A four-state model of the electric field gradient at B in H₂BPH₂, bounded by hand

H₂BPH₂ has the twofold axis z pointing from B to P, and its two ends twisted by τ from the planar (yz) form. It has B–H = 1.20 Å, B–P = 1.79 Å, P–H′ = 1.40 Å, ∠HBP = 118°, ∠H′PB = 126° and τ = 0°. Take the Coulomb Hamiltonian Ĥ of 8 electrons (16 more are frozen) in 7 orbitals: 2b₂² 3b₂² 7a₁² 2b₁² of Hartree–Fock (RHF) in cc-pVDZ, and the span of their 3 most occupied MP2 natural virtuals. A is the electric field gradient at B, Σq(3x² − r²)/r⁵ over all other charges q, about that nucleus (in a.u.).

Keep only the RHF determinant Φ and the normalized parts 2b₁² → 3b₁² of ĤΦ, 2b₁ → 3b₁ of AΦ and 2b₁² → 8a₁² of ĤΦ. In that order, rounding defines a finite model. With rows separated by semicolons, the energy above Φ's, in 0.01 Eh, is
H = [0, 8, 0, 7; 8, 63, −6, 3; 0, −6, 35, 5; 7, 3, 5, 78],
and A = 0.3884 + 0.01B, with
B = [0, 0, 24, 0; 0, −72, 24, 0; 24, 24, −36, 0; 0, 0, 0, 46].
Enclose ⟨B⟩ in the lowest eigenvector ψ of H, whose eigenvalue is E₀. Bounds are rounded outwards.

The bounds on s² and 2sΔ, and the second proof's energy U, are rounded up before they are used. Widths and the percentage come from the printed numbers.

Without its first row and column, H has Gershgorin discs that start at 63 − 6 − 3 = 54, 35 − 6 − 5 = 24 and 78 − 3 − 5 = 70. By interlacing, its second eigenvalue is at least β = 24. The discs of B give −96 ≤ B ≤ 46. A trial vector with mean energy U and variance σ² is within an angle of ψ whose sine s obeys s² ≤ σ²/(σ² + (β − U)²). If B has mean b and variance Δ² in it, splitting ψ along and across it gives b − 2sΔ − s²(b + 96) ≤ ⟨B⟩ ≤ b + 2sΔ + s²(46 − b).

Φ itself has U = b = 0, σ² = 8² + 7² = 113 and Δ² = 24² = 576. So s² ≤ 113/(113 + 24²) ≈ 0.165, 2sΔ ≤ 19.5, and ⟨B⟩ lies in [−36, 28].

First-order perturbation theory gives (1, −8/63, 0/35, −7/78), and 20 times that rounds to v = (20, −3, 0, −2). Then v·v = 413, Hv = (−38, −35, 8, −25) and Bv = (0, 216, 408, −92), so U = −605/413 ≈ −1.46489, σ² = 3358/413 − U² ≈ 5.9848, b = −464/413 ≈ −1.123 and Δ² = 221584/413 − b² ≈ 535.3. So s² ≤ 5.9848/(5.9848 + 25.465²) ≈ 0.00915, 2sΔ ≤ 4.43, and ⟨B⟩ lies in [−7, 4].

Correcting each entry but the first by its residual over H_ii − U gives (20, −3 + 39.4/64.5, −8/36.5, −2 + 27.9/79.5), and 5 times that rounds to v = (100, −12, −1, −8). Then v·v = 10209, Hv = (−152, 26, −3, 35) and Bv = (−24, 840, 2148, −368), so U = −15789/10209 ≈ −1.5465766, σ² = 25014/10209 − U² ≈ 0.058292, b = −11684/10209 ≈ −1.144 and Δ² = 5455504/10209 − b² ≈ 533.1. So s² ≤ 0.058292/(0.058292 + 25.547²) ≈ 8.94×10⁻⁵, 2sΔ ≤ 0.437, and ⟨B⟩ lies in [−1.59, −0.70].

A second proof needs no gap. If H + λB − L is positive, its mean in ψ gives λ⟨B⟩ ≥ L − E₀ ≥ L − U, with U = −1.54657 from the last v. Each L is just under the lowest eigenvalue of H + λB, found numerically, at the best of 12 round λ of each sign. For λ = 0.01 and L = −1.55962 that matrix is [1.55962, 8, 0.24, 7; 8, 63.83962, −5.76, 3; 0.24, −5.76, 36.19962, 5; 7, 3, 5, 80.01962]. Eliminating from the last row up, exactly but shown rounded, leaves [0.94727, 7.737564, −0.197393; 7.737564, 63.727148, −5.947454; −0.197393, −5.947454, 35.887197], then [0.946184, 7.704851; 7.704851, 62.741498], and finally 0.946184 − 7.704851²/62.741498 ≈ 5×10⁻⁶. All pivots are positive, so ⟨B⟩ ≥ (−1.55962 + 1.54657)/0.01 = −1.305.

For λ = −0.01 and L = −1.53812 that matrix is [1.53812, 8, −0.24, 7; 8, 65.25812, −6.24, 3; −0.24, −6.24, 36.89812, 5; 7, 3, 5, 79.07812]. Eliminating from the last row up, exactly but shown rounded, leaves [0.91848, 7.73444, −0.6826; 7.73444, 65.144308, −6.429686; −0.6826, −6.429686, 36.581977], then [0.905743, 7.614465; 7.614465, 64.01422], and finally 0.905743 − 7.614465²/64.01422 ≈ 5×10⁻⁶. All pivots are positive, so ⟨B⟩ ≤ (−1.53812 + 1.54657)/(−0.01) = −0.845.

The second proof's interval is 1.9 times narrower than the first proof's best. Together they put ⟨B⟩ in [−1.305, −0.845], and this model's ⟨A⟩ in [0.37535, 0.37995] a.u. Diagonalization (uncertified) gives E₀ = −1.54735, a second eigenvalue of 33.1 against β = 24, and ⟨B⟩ = −1.074, of whose size the width is 43%. With all ¹A₁ states of these orbitals, ⟨A⟩ would be 0.373; the bounds cover neither the truncation nor the rounding.